An electron in a layer with a magnetic field and Robin walls: Temple and Lehmann bounds

In effective atomic units, H = −½ d²/dz² + 18z² acts in the 1D continuum region 0 < z < 1, with ∂ψ/∂z = 2ψ at z = 0 and ∂ψ/∂z = ½ψ at z = 1. A magnetic field B = 6 lies in the plane of the walls, and the momentum along them centres its parabola at z = 0. Enclose E, the lowest level.

Bounds, including intermediate ones, are rounded outwards (lower ones down, upper ones up). Gaps and percentages come from the printed numbers.

If E < ρ ≤ E₂, the second level, then (H − E)(H − ρ) ≥ 0. That gives Temple's E ≥ ⟨H⟩ − variance/(ρ − ⟨H⟩) whenever ⟨H⟩ < ρ. Since 18z² ≥ 0, and the second level without it is at least 6.186, E₂ ≥ 6.186. For a higher floor, a polynomial with one node whose local energy Hψ/ψ is proved to exceed 14.13 shows that E₂ does too. Rounding down, take ρ = 14.1.

Put z = x and write ψ = f(x). On 0 < x < 1,
  Hf = [−f″ + 36x² f]/2.
The measure is dx, and f needs f′(0) = 2f(0) and f′(1) = ½f(1). The first three basis functions are
  f₁ = 3 + 6x − x²,  Hf₁ = 1 + 54x² + 108x³ − 18x⁴
  f₂ = 5x² − 3x³,  Hf₂ = −5 + 9x + 90x⁴ − 54x⁵
  f₃ = 7x³ − 5x⁴,  Hf₃ = −21x + 30x² + 126x⁵ − 90x⁶
i, j | ⟨fᵢ, fⱼ⟩ | ⟨fᵢ, Hfⱼ⟩ | ⟨Hfᵢ, Hfⱼ⟩
1, 1 | 171/5 | 6221/21 | 24847/7
1, 2 | 123/20 | 1376/21 | 63307/70
2, 2 | 9/7 | 3371/210 | 18575/77
1, 3 | 2183/420 | 839/14 | 98051/110
2, 3 | 191/168 | 151/10 | 10619/44
3, 3 | 37/36 | 11227/770 | 71457/286

Alone, f₁ has ⟨H⟩ = 31105/3591 ≈ 8.66 and variance 28.76. Subtracting 28.76/5.44 ≈ 5.29 gives E ≥ 3.37.
The 2×2 secular equation 120519ε² − 2428952ε + 9054360 = 0 has roots 4.9372 and 15.217 (rounded up), so E ≤ 4.9372. Lehmann's vector, which maximizes the Temple bound, is near
  f = 3f₁ − 10f₂ = 9 + 18x − 53x² + 30x³,
  Hf = 53 − 90x + 162x² + 324x³ − 954x⁴ + 540x⁵,
with ⟨H⟩ = 35695/7074 ≈ 5.0459 and variance 1.351. Subtracting 1.351/9.054 ≈ 0.1492 gives E ≥ 4.896.
The 3×3 secular equation ε³ − 47.6290ε² + 615.218ε − 1995.12 ≈ 0 has roots 4.9295, 14.203 and 28.497 (rounded up), so E ≤ 4.9295. Lehmann's vector is near
  f = 5f₁ − 6f₂ − 8f₃ = 15 + 30x − 35x² − 38x³ + 40x⁴,
  Hf = 35 + 114x + 30x² + 540x³ − 630x⁴ − 684x⁵ + 720x⁶,
with ⟨H⟩ ≈ 5.6311 and variance 6.074. Subtracting 6.074/8.469 ≈ 0.7172 gives E ≥ 4.913.

More polynomials close the gap, which is given relative to Δ = E₂ − E ≈ 9.22:
functions | Ritz upper | Temple with Ritz's vector | Lehmann lower | gap/Δ | seconds
1 | 8.7 | 3.3 | 3.3 | 0.59 | 0.001
2 | 4.938 | 4.868 | 4.897 | 0.0044 | 0.002
3 | 4.930 | 4.876 | 4.915 | 0.0016 | 0.003
4 | 4.9221 | 4.9088 | 4.9182 | 4.2e-4 | 0.005
6 | 4.920834 | 4.920752 | 4.920771 | 6.8e-6 | 0.007
8 | 4.92083032 | 4.92082936 | 4.92082960 | 7.8e-8 | 0.01

The lower bound that each floor gives, with three functions:
floor | ρ | Lehmann
potential's minimum | 6.186 | 4.5581
local energy | 14.13 | 4.9175
At ρ = 14.1, raising the lower bound from 4.915 to 4.92082960 closes 39% of the 3-function gap.

The lowest level of H + gz is concave in g, with slope ⟨z⟩. Local-energy bounds put it above 4.951383 at g = 0.1, above 4.890190 at g = −0.1 and below 4.920831 at g = 0. The two chords give 0.30552 ≤ ⟨z⟩ ≤ 0.30641.